Temple's inequality for two bosons and an impurity on the complete graph of five sites

The bonds ⟨ij⟩ are 1–2, 1–3, 1–4, 1–5, 2–3, 2–4, 2–5, 3–4, 3–5, 4–5. Two bosons hop with amplitude −t and an impurity with −t′. Two bosons on one site have energy U, and each boson on the impurity's site adds V. Enclose the lowest eigenvalue E₀ for
  (a) t = 1; t′ = 1; U = −8; V = 3
  (b) t = 1; t′ = 1; U = 2; V = −1
  (c) t = 1; t′ = 3; U = −8; V = −1

Bounds on energies and overlaps are rounded outwards (lower ones down, upper ones up). Percentages come from the rounded numbers as printed.

(a) Let ψ depend on the particles' sites, in the order named. No off-diagonal element is positive, so by Perron–Frobenius some ground state is nonnegative and has every symmetry. Up to the site permutations (1 2 3 4 5) and (1 2), and exchanging the bosons, the amplitudes (with their weights) are ψ₁ on [1,1,1] (5), ψ₂ on [1,1,2] (20), ψ₃ on [1,2,1] (40), ψ₄ on [1,2,3] (60). The weight w counts the configurations that share an amplitude. H is symmetric for the squared norm Σ wψ², and ⟨H⟩ = Σ wψ(Hψ)/Σ wψ². On the amplitudes, H acts as
  (Hψ)₁ = −2ψ₁ − 4ψ₂ − 8ψ₃
  (Hψ)₂ = −ψ₁ − 11ψ₂ − 2ψ₃ − 6ψ₄
  (Hψ)₃ = −ψ₁ − ψ₂ − ψ₃ − 6ψ₄
  (Hψ)₄ = −2ψ₂ − 4ψ₃ − 6ψ₄

Delete row and column 2. What is left maps (5, 4, 5) to (−42, −39, −46), so none of its levels is below the smallest entry-by-entry ratio of the second vector to the first (Barta). By interlacing, the second level of these equations is at least β = −39/4. Then ⟨(H − E₀)(H − β)⟩ ≥ 0 gives E₀ ≥ ⟨H⟩ − σ²/(β − ⟨H⟩), for a state of variance σ² with ⟨H⟩ < β (Temple), while E₀ ≤ ⟨H⟩.

ψ = (2, 3, 1, 1) has Hψ = (−24, −43, −12, −16), and
  ⟨ψ|ψ⟩ = 20 + 180 + 40 + 60 = 300
  ⟨ψ|Hψ⟩ = −240 − 2580 − 480 − 960 = −4260
  ⟨Hψ|Hψ⟩ = 2880 + 36980 + 5760 + 15360 = 60980
So ⟨H⟩ = −4260/300 = −71/5 = −14.2 and σ² = 60980/300 − (4260/300)² ≈ 1.6267. In terms of the three sums, Temple's bound is (β⟨ψ|Hψ⟩ − ⟨Hψ|Hψ⟩)/(β⟨ψ|ψ⟩ − ⟨ψ|Hψ⟩), so E₀ ≥ [−(39/4)·(−4260) − 60980]/[−(39/4)·300 + 4260] = −3889/267 ≥ −14.5656.

ψ = (6, 11, 3, 4) has Hψ = (−80, −157, −44, −58), and
  ⟨ψ|ψ⟩ = 180 + 2420 + 360 + 960 = 3920
  ⟨ψ|Hψ⟩ = −2400 − 34540 − 5280 − 13920 = −56140
  ⟨Hψ|Hψ⟩ = 32000 + 492980 + 77440 + 201840 = 804260
So ⟨H⟩ = −56140/3920 = −401/28 ≤ −14.3214 and σ² = 804260/3920 − (56140/3920)² ≈ 0.0651. Then E₀ ≥ [−(39/4)·(−56140) − 804260]/[−(39/4)·3920 + 56140] ≥ −14.3357. This state's squared overlap with the ground state is at least (β − ⟨H⟩)/(β − E₀) (Eckart), and so by the lower bound at least 0.996.

Hence −14.3357 ≤ E₀ ≤ −14.3214, a gap of 0.23% of the trial energy's depth below the best unsymmetrized configuration (at −8). Numerically (uncertified) E₀ ≈ −14.3271, so the lower bound has 60% of the slack.

(b) Now
  (Hψ)₁ = −4ψ₂ − 8ψ₃
  (Hψ)₂ = −ψ₁ − ψ₂ − 2ψ₃ − 6ψ₄
  (Hψ)₃ = −ψ₁ − ψ₂ − 5ψ₃ − 6ψ₄
  (Hψ)₄ = −2ψ₂ − 4ψ₃ − 6ψ₄

Delete row and column 4. What is left maps (5, 2, 3) to (−32, −13, −22), so β = −22/3.

ψ = (4, 3, 4, 4) has Hψ = (−44, −39, −51, −46), and
  ⟨ψ|ψ⟩ = 80 + 180 + 640 + 960 = 1860
  ⟨ψ|Hψ⟩ = −880 − 2340 − 8160 − 11040 = −22420
  ⟨Hψ|Hψ⟩ = 9680 + 30420 + 104040 + 126960 = 271100
So ⟨H⟩ = −22420/1860 = −1121/93 ≤ −12.0537 and σ² = 271100/1860 − (22420/1860)² ≈ 0.4595. Then E₀ ≥ [−(22/3)·(−22420) − 271100]/[−(22/3)·1860 + 22420] ≥ −12.1512.

ψ = (11, 9, 12, 11) has Hψ = (−132, −110, −146, −132), and
  ⟨ψ|ψ⟩ = 605 + 1620 + 5760 + 7260 = 15245
  ⟨ψ|Hψ⟩ = −7260 − 19800 − 70080 − 87120 = −184260
  ⟨Hψ|Hψ⟩ = 87120 + 242000 + 852640 + 1045440 = 2227200
So ⟨H⟩ = −184260/15245 ≤ −12.0865 and σ² = 2227200/15245 − (184260/15245)² ≈ 0.0082. Then E₀ ≥ [−(22/3)·(−184260) − 2227200]/[−(22/3)·15245 + 184260] ≥ −12.0884. This state's squared overlap with the ground state is at least 0.999.

Hence −12.0884 ≤ E₀ ≤ −12.0865, a gap of 0.017% of the trial energy's depth below the best unsymmetrized configuration (at −1). Numerically E₀ ≈ −12.08721, so the lower bound has 63% of the slack.

(c) Now
  (Hψ)₁ = −10ψ₁ − 12ψ₂ − 8ψ₃
  (Hψ)₂ = −3ψ₁ − 17ψ₂ − 2ψ₃ − 6ψ₄
  (Hψ)₃ = −ψ₁ − ψ₂ − 7ψ₃ − 12ψ₄
  (Hψ)₄ = −2ψ₂ − 8ψ₃ − 10ψ₄

Delete row and column 2. What is left maps (1, 1, 1) to (−18, −20, −18), so β = −20.

ψ = (3, 3, 1, 1) has Hψ = (−74, −68, −25, −24), and
  ⟨ψ|ψ⟩ = 45 + 180 + 40 + 60 = 325
  ⟨ψ|Hψ⟩ = −1110 − 4080 − 1000 − 1440 = −7630
  ⟨Hψ|Hψ⟩ = 27380 + 92480 + 25000 + 34560 = 179420
So ⟨H⟩ = −7630/325 = −1526/65 ≤ −23.4769 and σ² = 179420/325 − (7630/325)² ≈ 0.8956. Then E₀ ≥ [−20·(−7630) − 179420]/[−20·325 + 7630] = −2682/113 ≥ −23.7346.

ψ = (11, 10, 4, 4) has Hψ = (−262, −235, −97, −92), and
  ⟨ψ|ψ⟩ = 605 + 2000 + 640 + 960 = 4205
  ⟨ψ|Hψ⟩ = −14410 − 47000 − 15520 − 22080 = −99010
  ⟨Hψ|Hψ⟩ = 343220 + 1104500 + 376360 + 507840 = 2331920
So ⟨H⟩ = −99010/4205 ≤ −23.5457 and σ² = 2331920/4205 − (99010/4205)² ≈ 0.1552. Then E₀ ≥ [−20·(−99010) − 2331920]/[−20·4205 + 99010] ≥ −23.5896. This state's squared overlap with the ground state is at least 0.987.

Hence −23.5896 ≤ E₀ ≤ −23.5457, a gap of 0.32% of the trial energy's depth below the best unsymmetrized configuration (at −10). Numerically E₀ ≈ −23.5528, so the lower bound has 84% of the slack.